A ferromagnet with one antiferromagnetic bond on a trigonal bipyramid

For spins ½, Dᵢⱼ = 1/4 − Sᵢ·Sⱼ projects a pair on its singlet. Up to which K is the polarized state, of energy 0, a ground state?
  (a) H = 2D₁₂ + 2D₁₃ + D₁₄ + D₁₅ + D₂₄ + D₂₅ + D₃₄ + D₃₅ − K·D₂₃
  (b) H = D₁₂ + D₁₃ + D₁₄ + D₁₅ + D₂₄ + D₂₅ + D₃₄ + D₃₅ − K·D₂₃
  (c) H = D₁₂ + D₁₃ + D₁₄ + D₁₅ + D₂₃ + D₂₄ + D₂₅ + D₃₅ − K·D₃₄
  (d) H = D₁₂ + D₁₃ + 3D₁₅ + D₂₃ + 4D₂₄ + 3D₂₅ + D₃₄ + 3D₃₅ − K·D₁₄

Bounds are rounded outwards (lower ones down, upper ones up).

(a) By the octopus inequality of Caputo, Liggett and Richthammer, a star of positive couplings obeys Σᵢ JᵢDₖᵢ ≥ Σ JᵢJⱼDᵢⱼ/ΣJ, summed over the pairs of its ends, just as a star of conductances equals a mesh. Remove sites 4, 1 and 5 in turn:
  D₁₄ + D₂₄ + D₃₄ ≥ (1/3)D₁₂ + (1/3)D₁₃ + (1/3)D₂₃, making (7/3)D₁₂ and (7/3)D₁₃
  (7/3)D₁₂ + (7/3)D₁₃ + D₁₅ ≥ (49/51)D₂₃ + (7/17)D₂₅ + (7/17)D₃₅, making (22/17)D₂₃, (24/17)D₂₅ and (24/17)D₃₅
  (24/17)D₂₅ + (24/17)D₃₅ ≥ (12/17)D₂₃, making 2D₂₃
So H ≥ (2 − K)D₂₃, whatever the number of flipped spins.

One flipped spin with amplitudes cᵢ has 2⟨ψ|Dᵢⱼ|ψ⟩ = (cᵢ − cⱼ)². Take the network's voltages, in reverse order: c₂ = 2, c₃ = 0,
  c₅ = (c₂ + c₃)/2 = 1
  c₁ = (7c₂ + 7c₃ + 3c₅)/17 = 1
  c₄ = (c₁ + c₂ + c₃)/3 = 1
Then 2⟨ψ|H|ψ⟩ = 2·1² + 2·1² + 1² + 1² + 1² + 1² − 2²K = 8 − 4K. The threshold is exactly K = 2.

Subtracting the mean of c leaves this unchanged, and makes the squared norm 7 − 5²/5 = 2. At K = 3, then, the ground-state energy is at least 2 − 3 = −1 and at most (8 − 12)/(2·2) = −1. Numerically (uncertified) it is −1.000.

(b) Remove sites 4, 1 and 5 in turn:
  D₁₄ + D₂₄ + D₃₄ ≥ (1/3)D₁₂ + (1/3)D₁₃ + (1/3)D₂₃, making (4/3)D₁₂ and (4/3)D₁₃
  (4/3)D₁₂ + (4/3)D₁₃ + D₁₅ ≥ (16/33)D₂₃ + (4/11)D₂₅ + (4/11)D₃₅, making (9/11)D₂₃, (15/11)D₂₅ and (15/11)D₃₅
  (15/11)D₂₅ + (15/11)D₃₅ ≥ (15/22)D₂₃, making (3/2)D₂₃
So H ≥ (3/2 − K)D₂₃.

The voltages are c₂ = 2, c₃ = 0,
  c₅ = (c₂ + c₃)/2 = 1
  c₁ = (4c₂ + 4c₃ + 3c₅)/11 = 1
  c₄ = (c₁ + c₂ + c₃)/3 = 1
Then 2⟨ψ|H|ψ⟩ = 1² + 1² + 1² + 1² + 1² + 1² − 2²K = 6 − 4K. The threshold is exactly K = 3/2 = 1.5.

The squared norm becomes 7 − 5²/5 = 2. At K = 2, then, the ground-state energy is at least 3/2 − 2 = −1/2 = −0.5 and at most (6 − 8)/(2·2) = −1/2 = −0.5. Numerically it is −0.500.

(c) Remove sites 5, 1 and 2 in turn:
  D₁₅ + D₂₅ + D₃₅ ≥ (1/3)D₁₂ + (1/3)D₁₃ + (1/3)D₂₃, making (4/3)D₁₂, (4/3)D₁₃ and (4/3)D₂₃
  (4/3)D₁₂ + (4/3)D₁₃ + D₁₄ ≥ (16/33)D₂₃ + (4/11)D₂₄ + (4/11)D₃₄, making (20/11)D₂₃ and (15/11)D₂₄
  (20/11)D₂₃ + (15/11)D₂₄ ≥ (60/77)D₃₄, making (8/7)D₃₄
So H ≥ (8/7 − K)D₃₄.

The voltages are c₃ = 7, c₄ = 0,
  c₂ = (4c₃ + 3c₄)/7 = 4
  c₁ = (4c₂ + 4c₃ + 3c₄)/11 = 4
  c₅ = (c₁ + c₂ + c₃)/3 = 5
Then 2⟨ψ|H|ψ⟩ = 3² + 4² + 1² + 3² + 4² + 1² + 2² − 7²K = 56 − 49K. The threshold is exactly K = 8/7 ≈ 1.1429.

The squared norm becomes 106 − 20²/5 = 26. At K = 2, then, the ground-state energy is at least 8/7 − 2 = −6/7 ≥ −0.8572 and at most (56 − 98)/(2·26) = −21/26 ≤ −0.8076. Numerically it is −0.823.

(d) Remove sites 5, 2 and 3 in turn:
  3D₁₅ + 3D₂₅ + 3D₃₅ ≥ D₁₂ + D₁₃ + D₂₃, making 2D₁₂, 2D₁₃ and 2D₂₃
  2D₁₂ + 2D₂₃ + 4D₂₄ ≥ (1/2)D₁₃ + D₁₄ + D₃₄, making (5/2)D₁₃ and 2D₃₄
  (5/2)D₁₃ + 2D₃₄ ≥ (10/9)D₁₄, making (19/9)D₁₄
So H ≥ (19/9 − K)D₁₄.

The voltages are c₁ = 54, c₄ = 0,
  c₃ = (5c₁ + 4c₄)/9 = 30
  c₂ = (c₁ + c₃ + 2c₄)/4 = 21
  c₅ = (c₁ + c₂ + c₃)/3 = 35
Then 2⟨ψ|H|ψ⟩ = 33² + 24² + 3·19² + 9² + 4·21² + 3·14² + 30² + 3·5² − 54²K = 6156 − 2916K. The threshold is exactly K = 19/9 ≈ 2.1111.

The squared norm becomes 5482 − 140²/5 = 1562. At K = 3, then, the ground-state energy is at least 19/9 − 3 = −8/9 ≥ −0.8889 and at most (6156 − 8748)/(2·1562) = −648/781 ≤ −0.8297. Numerically it is −0.838.